Bazley's bounds for two particles in a three-dimensional trap, with van der Waals repulsion

Two particles in ℝ³ have H = ½(p₁² + p₂² + r₁² + r₂²) + V in oscillator units, with V = 300/r⁶ at distance r. E is the lowest level with relative angular momentum 1 (as for polarized fermions) and an unexcited centre of mass.

Bounds are rounded outwards (lower ones down, upper ones up). Gaps come from the printed numbers.

Write the state as f(r) times the free r exp(−r²/4). On f, H = 4 + K + V, and means ⟨…⟩ have the weight r⁴ exp(−r²/2). Here Krᵏ = k rᵏ − k(k + 3) rᵏ⁻², so Kr² = −10 + 2r². ⟨Krᵏ⟩ = 0 gives ⟨r²⟩ = 5, ⟨r⁴⟩ = 35, ⟨r⁶⟩ = 315, ⟨r⁸⟩ = 3465 and ⟨r¹⁰⟩ = 45045.

K has eigenfunctions f₀ = 1 and f₁ = 1 − (1/5)r², at 0 and 2, and ⟨f₁²⟩ = ⟨1 − (2/5)r² + (1/25)r⁴⟩ = 1 − 2 + 7/5 = 2/5. If P projects on the first n, Schwarz's inequality gives Bazley's V ≥ P(PV⁻¹P)⁻¹P. K plus this smaller operator is an n × n matrix with all other levels untouched, so its levels are lower bounds. V⁻¹ = r⁶/300 needs
⟨f₀|r⁶|f₀⟩ = ⟨r⁶⟩ = 315
⟨f₀|r⁶|f₁⟩ = ⟨r⁶ − (1/5)r⁸⟩ = 315 − 693 = −378
⟨f₁|r⁶|f₁⟩ = ⟨r⁶ − (2/5)r⁸ + (1/25)r¹⁰⟩ = 315 − 1386 + 9009/5 = 3654/5.
Normalized, V⁻¹ ≈ [[1.050, −1.992], [−1.992, 6.090]], which is inverted before rounding.
n = 1 gives the level 300/315 ≈ 0.952 < 2, so E − 4 ≥ 0.952.
For n = 2, inverting and adding K gives [[2.5108, 0.8214], [0.8214, 2.4329]], with lowest eigenvalue 2.47185 − √(0.03895² + 0.8214²) ≈ 1.650 < 4, so E − 4 ≥ 1.649.

Against the weight's r⁴, ⟨r⁻⁶⟩ diverges, so first-order theory gives no upper bound. Here are the bounds on E − 4, with gaps relative to V's shift of this level, about 1.73.
n | lower | below the final upper bound
1 | 0.952 | 45%
2 | 1.649 | 4.8%
4 | 1.666 | 3.8%
8 | 1.7236 | 0.47%
16 | 1.73090 | 0.052%
32 | 1.731780 | 0.0014%
Inner projections and Rayleigh–Ritz on 24 powers of r, odd ones included and the trial ones starting at r (0.23 s), give 1.7318009 ≤ E − 4 ≤ 1.7318036. Altogether 5.7318009 ≤ E ≤ 5.7318036.